Ground-state bootstrap of three coupled Kerr oscillators with three-photon driving

Bosonic modes a, b and c have, with no cut-off on the number of quanta,
  H = a†²a² + a†a − 0.25(a†³ + a³) + b†²b² + b†b − 0.25(b†³ + b³) + c†²c² + c†c − 0.25(c†³ + c³) − (a†b + b†a) − (a†c + c†a).
Bound its lowest eigenvalue E₀ on both sides.

Bounds, including derived ones, are rounded outwards (lower ones down, upper ones up). Widths and growth factors come from the printed numbers.

H conserves a†a + b†b + c†c modulo 3. Means are taken in a ground state, averaged over all phase rotations that fix H, (b, c) → (c, b) and complex conjugation, so they are real. The equations of motion are
  [a, H] = 2a†a² − 0.75a†² + a − b − c
  [b, H] = 2b†b² − 0.75b†² − a + b
  [c, H] = 2c†c² − 0.75c†² − a + c
Stationarity, ⟨[O, H]⟩ = 0, gives
  O = a†b: −2⟨a†b†a²⟩ + 2⟨b†²ab⟩ + 0.75⟨a²b⟩ − 0.75⟨ab²⟩ − ⟨a†a⟩ + ⟨b†b⟩ + ⟨c†b⟩ = 0
  O = a³: 6⟨a†a⁴⟩ − 2.25⟨a†²a²⟩ + 9⟨a³⟩ − 3⟨a²b⟩ − 3⟨a²c⟩ − 4.5⟨a†a⟩ − 1.5 = 0
  O = b³: 6⟨b†b⁴⟩ − 2.25⟨b†²b²⟩ − 3⟨ab²⟩ + 9⟨b³⟩ − 4.5⟨b†b⟩ − 1.5 = 0
  O = c³: 6⟨c†c⁴⟩ − 2.25⟨c†²c²⟩ − 3⟨ac²⟩ + 9⟨c³⟩ − 4.5⟨c†c⟩ − 1.5 = 0
  O = c†a: 2⟨a†c†a²⟩ − 2⟨c†²ac⟩ − 0.75⟨a²c⟩ + 0.75⟨ac²⟩ + ⟨a†a⟩ − ⟨c†b⟩ − ⟨c†c⟩ = 0
No operator lowers the ground energy, so ⟨O†[H, O]⟩ ≥ 0:
  O = a: −2⟨a†²a²⟩ + 0.75⟨a³⟩ − ⟨a†a⟩ + ⟨b†a⟩ + ⟨c†a⟩ ≥ 0
  O = a†: 2⟨a†²a²⟩ − 0.75⟨a³⟩ + 5⟨a†a⟩ − ⟨b†a⟩ − ⟨c†a⟩ + 1 ≥ 0
  O = b: −2⟨b†²b²⟩ + 0.75⟨b³⟩ + ⟨b†a⟩ − ⟨b†b⟩ ≥ 0
  O = b†: 2⟨b†²b²⟩ − 0.75⟨b³⟩ − ⟨b†a⟩ + 5⟨b†b⟩ + 1 ≥ 0
  O = a†a: 2.25⟨a³⟩ + ⟨b†a⟩ + ⟨c†a⟩ ≥ 0
  O = a†b: 2⟨a†²b†a²b⟩ − 2⟨a†b†²ab²⟩ − 0.75⟨b†a³b⟩ + 0.75⟨a†ab³⟩ + ⟨a†b†a²⟩ + 4⟨a†b†ab⟩ − ⟨b†²ab⟩ − ⟨b†c†ab⟩ − 2⟨b†²b²⟩ + 0.75⟨b³⟩ + ⟨b†a⟩ ≥ 0

For a short certificate, H equals −1.8 + Σ v†Gv, where the positive pivots of G's Gaussian elimination show that it is a sum of squares:
  v = (b†b, a†a, 1), G = [0.1657, 0, −0.191245; 0, 0.5425, −0.81285; −0.191245, −0.81285, 1.51807], pivots ≈ 0.17, 0.54, 0.079
    v†Gv = 0.5425a†²a² + 0.1657b†²b² − 1.0832a†a − 0.21679b†b + 1.51807
  v = (c², b², a², c†, b†, a†), G = [1, 0, 0, −0.25, 0, 0; 0, 0.8343, 0, 0, −0.25, 0; 0, 0, 0.4575, 0, 0, −0.25; −0.25, 0, 0, 0.06494, −0.0009, −0.0011; 0, −0.25, 0, −0.0009, 0.07779, −0.001; 0, 0, −0.25, −0.0011, −0.001, 0.1392], pivots ≈ 1.0, 0.83, 0.46, 0.0024, 0.0025, 0.0013
    v†Gv = 0.4575a†²a² + 0.8343b†²b² + c†²c² − 0.25(a†³ + a³) − 0.25(b†³ + b³) − 0.25(c†³ + c³) + 0.1392a†a − 0.001(a†b + b†a) − 0.0011(a†c + c†a) + 0.07779b†b − 0.0009(b†c + c†b) + 0.06494c†c + 0.28193
  v = (c, b, a), G = [0.93506, 0.0009, −0.9989; 0.0009, 1.139, −0.999; −0.9989, −0.999, 1.944], pivots ≈ 0.94, 1.1, 0.0024
    v†Gv = 1.944a†a − 0.999(a†b + b†a) − 0.9989(a†c + c†a) + 1.139b†b + 0.0009(b†c + c†b) + 0.93506c†c
So E₀ ≥ −1.8.

By themselves, squares O†O with O above degree 2 add nothing, since their leading terms can't cancel. They count in the rows that impose both ⟨O†O⟩ ≥ 0 and ⟨O†[H, O]⟩ ≥ 0. The table has the least and greatest ⟨H⟩ that the constraints allow, for all O up to a degree, from exactly checked semidefinite duals. The width between them is relative to 0.290, the best upper bound's gain over the best coherent state, whose energy is about −0.369.

constraints | free moments | lower | upper | width | seconds
squares only | 23 | −0.983 | none | — | 0.07
both, degree 2 | 46 | −0.983 | −0.119 | 3.0 | 0.2
both, degree 3 | 171 | −0.695 | −0.277 | 1.4 | 3

A trial state with 18 oscillator states a mode gives E₀ ≤ −0.659. With constraints left out at degree 3, each bound's distance from the opposite end of the best interval, [−0.695, −0.659], grows by the factor in brackets:

restriction | lower | upper
O above degree 2 only annihilates | −0.815 (×4.3) | −0.179 (×1.2)
O above degree 2 has at most one creation operator | −0.789 (×3.6) | −0.182 (×1.2)
no O above degree 2 mixes modes | −0.814 (×4.3) | −0.177 (×1.2)
⟨O†[H, O]⟩ ≥ 0 only to degree 2, stationarity kept | −0.698 (×1.1) | −0.183 (×1.2)
⟨O†O⟩ only to degree 2 | −0.983 (×9.0) | −0.197 (×1.2)

With ⟨H⟩ at most the trial state's energy, the constraints bound other means, beside uncertified values.

mean of | certified at degree 3 | an optimum with squares only
a†a | [0.55, 0.84] | 0.97
b†b | [0.29, 0.54] | 0.61
a†²a² | [0.12, 0.36] | 0.44
a†b + b†a | [0.78, 1.29] | 1.51
a†b†ab | [0.05, 0.28] | 0.49

The best coherent state, rounded to a = 0.8, b = 0.6 and c = 0.6, gives E₀ ≤ −0.363. The ratio ⟨a†²a²⟩/⟨a†a⟩² is in [0.1, 1.2], which doesn't decide between bunching and antibunching.